From density inequalities to an energy bound: Ra⁷⁺

The radium ion Ra⁷⁺ has 81 electrons and a fixed nucleus, with H = Σᵢ(−½∇ᵢ² − 88/rᵢ) + W (continuum, nonrelativistic, atomic units), where W sums 1/rᵢⱼ over 3240 pairs. A state with density ρ has kinetic energy T ≥ K∫ρ^(5/3) with K = 2.235 (Lieb–Thirring, with Frank, Hundertmark, Jex and Nam's constant), and ⟨W⟩ ≥ D(ρ) − C∫ρ^(4/3) with C = 1.68 (Lieb–Oxford), where D is the Hartree energy. Use them to bound Ra⁷⁺'s lowest energy E.

Bounds are rounded outwards (lower ones down, upper ones up). Gaps and percentages come from the printed numbers.

The Hartree–Fock determinant [Xe] 4f¹⁴ 5d¹⁰ 6s² 6p ²P° gives E ≤ −23083. It has T = 23084 against K∫ρ^(5/3) = 17168, and a repulsion 399 below its Hartree energy against the allowance C∫ρ^(4/3) = 874 (ρ spherically averaged). So Lieb–Thirring gives away 5916, or 26% of T, and Lieb–Oxford 475.

Without W, Lieb–Thirring gives E ≥ −1.471 × 88² × 81^(1/3) ≥ −49288, where the exact shells give −88²(2/2 + 8/8 + 18/18 + 32/32 + 21/50) ≥ −34229. To keep W, use D(ρ) ≥ ∫Vρ − D(σ), which drops D(ρ − σ) ≥ 0. Here σ is a sum of Gaussians of charges q and radii a, with the potential V = Σq erf(r/a)/r. Then E ≥ 81μ − D(σ) + ∫min[Kρ^(5/3) − Cρ^(4/3) − (88/r − V + μ)ρ], minimized over ρ at each point. With (q, a) = (2, 0.0098), (10.6, 0.047), (29.8, 0.15), (37.9, 0.47) and μ = −5.8, E ≥ −35158. That is still 929 below the bare shells.

Instead, apply Lieb–Thirring only to a share ε of T, just to tame the concave term, and keep the rest exact. As f(ρ) = εKρ^(5/3) − Cρ^(4/3) ≥ −C²ρ/(4εK), that costs about εT + 81C²/(4εK) = 23084ε + 25.6/ε, which suggests ε ≈ 0.033. The full bound is best at ε = 0.032, which leaves 81 electrons in h = −0.484∇² − 88/r + V − C²/(0.128K), a shift of about 9.87. Then (q, a) = (1.2, 0.0096), (4.9, 0.038), (14.8, 0.1), (35.3, 0.29), (24.3, 0.82) gives D(σ) ≤ 8882.62 (the unrounded sum of self-energies near 59.8, 252, 874, 1714, 287 and cross terms near 169, 199, 165, 40.1, 765, 667, 164, 1922, 491, 1113) and, per electron, the lower bounds 1s² −3458.63, 2s² −598.73, 2p⁶ −577.76, 3s² −155.86, 3p⁶ −145.85, 3d¹⁰ −127.11, 4s² −46.10, 4p⁶ −41.65, 4d¹⁰ −33.42, 4f¹⁴ −22.27, 5s² −19.04, 5p⁶ −17.42, 5d¹⁰ −14.70, 6s² −13.12, 6p −12.67, so E ≥ −15355.79 − 8882.62 ≥ −24239.

A better line under f is a tangent to its convex envelope g, taken at the local value of σ: f(ρ) ≥ g(σ) + g′(σ)(ρ − σ). For ε = 0.048, g = f above ρ = (C/(2εK))³ = 480, where the determinant has about 21 electrons. Now h = −0.476∇² − 88/r + V + g′(σ), with (q, a) = (0.19, 0.0052), (1.2, 0.012), (5.4, 0.04), (15.7, 0.11), (33.5, 0.29), (24.7, 0.81). The tables give its terms at a few radii (adding V's parts as rounded), and then its filled levels beside the unscreened ones.

r | σ | V | g′(σ)
0.01 | 84900 | 19 + 91 + 149 + 161 + 130 + 34 = 584 | 247
0.03 | 11100 | 6 + 40 + 128 + 157 + 130 + 34 = 495 | 39.0
0.1 | 1180 | 2 + 12 + 54 + 126 + 125 + 34 = 353 | −3.70
0.3 | 93.1 | 0.6 + 4.0 + 18.0 + 52.3 + 95.6 + 32.9 = 203.4 | −6.58
1 | 1.82 | 0.2 + 1.2 + 5.4 + 15.7 + 33.5 + 22.7 = 78.7 | −6.58
3 | under 0.001 | 0.06 + 0.40 + 1.80 + 5.23 + 11.17 + 8.23 = 26.89 | −6.58

subshell | electrons | −88²/(1.904n²) | determinant's orbital energy | level ≥
1s | 2 | −4067 | −3392 | −3320.96
2s | 2 | −1017 | −591 | −580.95
2p | 6 | −1017 | −570 | −562.28
3s | 2 | −452 | −151 | −149.77
3p | 6 | −452 | −141 | −140.70
3d | 10 | −452 | −122 | −123.90
4s | 2 | −254 | −40.2 | −42.28
4p | 6 | −254 | −35.6 | −38.09
4d | 10 | −254 | −27.0 | −30.26
4f | 14 | −254 | −15.3 | −19.21
5s | 2 | −163 | −11.0 | −15.53
5p | 6 | −163 | −9.23 | −13.98
5d | 10 | −163 | −6.07 | −11.33
6s | 2 | −113 | −3.71 | −9.73
6p | 1 | −113 | −3.25 | −9.31

With D(σ) ≤ 8988.90 (the unrounded sum of self-energies near 2.77, 47.9, 291, 894, 1544, 300 and cross terms near 19.7, 28.7, 30.6, 24.8, 6.54, 175, 192, 156, 41.3, 817, 697, 186, 1913, 535, 1085) and ∫[σg′(σ) − g(σ)] ≤ 321.44, E ≥ −14701.89 − 8988.90 − 321.44 ≥ −24013. Other shares, with σ refitted, give:

ε | constant shift: E ≥ | tangent: E ≥ | gain
0.01 | −25476 | −25471 | 5
0.02 | −24431 | −24380 | 51
0.1 | −25466 | −24224 | 1242
0.2 | −28489 | −24864 | 3625

Evaluating each step in the determinant splits the gap (uncertified):

step | constant, ε = 0.032 | tangent, ε = 0.048
Lieb–Oxford | 475 | 475
Lieb–Thirring on εT | 189 | 284
replacing f by a line | 474 | 158
D(ρ − σ) | 1 | 2
the rest (orbital relaxation, mesh and rounding) | 17 | 11

The pointwise, constant and tangent bounds miss the determinant by 52%, 5.0% and 4.0% of its energy. In the last, Lieb–Oxford causes 51% of the gap. The bound −24013 closes 92% of the bare shells' gap. Onsager's smearing, which needs no share of T, gives the best bound, E ≥ −23470. The pointwise, constant and tangent bounds took 0.5, 1 and 8 seconds, but the constant one started from the σ of Onsager's bound, which took 9.